Pairing of 7 active spin-½ fermions in an evenly spaced ladder of 6-fold levels: quasi-spin bounds

The model keeps three levels at ε = 0, 1, 2 (in model units), with room for 3, 3, 3 time-reversed pairs. Of the 7 spin-½ fermions, one in level 1 stays unpaired (seniority 1), and its fixed energy 0 is left out. With p_j pairs in level j, and S₊ = Σ S_j₊ creating a pair in any state,
H = 2 p₂ + 4 p₃ − G S₊S₋, G = 0.6.
Bound the lowest energy E in this sector.

Bounds are rounded outwards (lower ones down, upper ones up), and the terms that go into them to the safe side. Gaps come from the printed numbers, unless stated otherwise.

Blocking leaves Ω = 2, 3, 3 places for 3 pairs. The levels are quasi-spins 1, 3/2, 3/2, with S_j₊S_j₋ = p_j(Ω_j − p_j + 1). The Fermi sea p = (2, 1, 0) gives E ≤ 2 − 0.6·(2·1 + 1·3) = −1. The total quasi-spin is ≤ 4, so its Casimir gives S₊S₋ ≤ 3·6 = 18 and E ≥ 2 − 0.6·18 = −8.8. The state φ that attains 18 fills each level to 3/8, and has energy (3/8)·18 − 10.8 ≤ −4.05.

Cauchy–Schwarz. With weights w = 0.29, 0.35, 0.36 of sum 1, S₊S₋ ≤ Σ S_j₊S_j₋/w_j, so H ≥ Σ f_j(p_j) with convex f_j:
f₁ = −(0.6/0.29) p(3 − p), increments −4.14, 0
f₂ = 2 p − (0.6/0.35) p(4 − p), increments −3.14, 0.29, 3.71
f₃ = 4 p − (0.6/0.36) p(4 − p), increments −1.00, 2.33, 5.67
The 3 smallest increments end at −1.00 (next: 0) and give p = (1, 1, 1), so E ≥ −4.138 − 3.143 − 1 ≥ −8.29.

Pair vibrations (RPA). Close the lowest level, with two pairs and energy 0. Let b = S_j₋/√Ω_j above and S_j₊/√Ω_j below. Then b†b is at most the number of excitations and [b, b†] ≤ 1, so Bogoliubov's sum of squares for true bosons, if stable, still bounds H from below. Give the bosons the coupling 0.15, and bound the other 0.45 of G by the Casimir. The modes solve
2/z + 3/(2 − z) + 3/(4 − z) = 1/0.15.
At z = 1.244 the left side is at most 1.608 + 3.969 + 1.089 < 1/0.15, so this chemical potential is stable, and the root below that is ≤ 0.533. Its shift from the closed level gives the zero-point energy, and the extra pair counts at the chemical potential, so E ≥ 0 + 1.244 − (0.533 − 0) − 0.45·18 ≥ −7.39.

Two-level pieces. Write H as a sum of two pieces, each with one step of the spectrum and a share of G, so that E is at least the sum of their minima. With q pairs above level k, a piece is tridiagonal in q, for two quasi-spins that Perron–Frobenius makes maximal.
k | piece | quasi-spins | q | lowest ≥
1 | 2 q − 0.312 S₊S₋ | 1, 3 | 1 to 3 | −1.806
2 | 2 q − 0.288 S₊S₋ | 5/2, 3/2 | 0 to 3 | −3.709
Piece 1 has diagonal (−0.496, 0.256, 2.256) and off-diagonal −0.312·(√20, √24). Shifted by 1.806, its pivots are 1.31, 0.576, 0.0048 > 0.
Piece 2 has diagonal (−2.592, −1.168, 1.408, 5.136) and off-diagonal −0.288·(√27, √32, √15). Shifted by 3.709, its pivots are 1.12, 0.536, 0.166, 1.3 > 0.
Summing both, E ≥ −5.515.

Barta. No off-diagonal element of H is positive, so E is at least the least local energy Hψ/ψ of any ψ > 0. With the amplitude Π x_j^p_j on each placement of the 3 pairs, Hψ/ψ = Σ 2ε_j p_j − G[3 + (Σ p_j/x_j)(Σ (Ω_j − p_j) x_j)]. For x = 1, 0.63, 0.45, the five lowest of the 9 fillings p and the highest are
(2, 1, 0): 2 − 0.6·(3 + 3.5874·2.61) ≥ −5.418
(0, 3, 0): 6 − 0.6·(3 + 4.762·3.35) ≥ −5.372
(0, 0, 3): 12 − 0.6·(3 + (20/3)·3.89) ≥ −5.360
(1, 2, 0): 4 − 0.6·(3 + 4.1747·2.98) ≥ −5.265
(0, 2, 1): 8 − 0.6·(3 + 5.3969·3.53) ≥ −5.231
(1, 0, 2): 8 − 0.6·(3 + 5.4445·3.34) ≥ −4.711
So E ≥ −5.418.

The projected BCS state (S₁₊ + 0.64 S₂₊ + 0.43 S₃₊)³|blocked⟩/3! has a squared norm of about 4.84, the t³ coefficient of (1 + t)² (1 + 0.4096 t)³ (1 + 0.1849 t)³. It has ⟨p⟩ ≈ 1.27, 1.14, 0.595 and, from unrounded values, Σ 2ε_j⟨p_j⟩ ≤ 4.65107 and ⟨S₊S₋⟩ ≥ 16.30059, so E ≤ 4.65107 − 0.6·16.30059 ≤ −5.1292. Barta's least and greatest local energies Hψ/ψ for a converged ψ > 0 (9 components, 10 ms) give −5.1321 ≤ E ≤ −5.1320, with ⟨p⟩ ≈ 1.28, 1.13, 0.590. That upper bound is a gain of 4.132 on the sea, of which this projected state misses 0.068%.

The column G = 0.6 gives the gap from each lower bound above to −5.1320, as a share of that gain. The other two use their own gains, and retuned, unrounded bounds.
method | G = 0.15 | G = 0.6 | G = 2.4 | time
Casimir | 627% | 89% | 17% | <1 ms
Cauchy–Schwarz | 272% | 76% | 54% | 20 ms
bosons | 100% | 55% | 11% | 40 ms
two-level pieces | 144% | 9.3% | 0.39% | 6 ms
Barta | 71% | 6.9% | 0.32% | 10 ms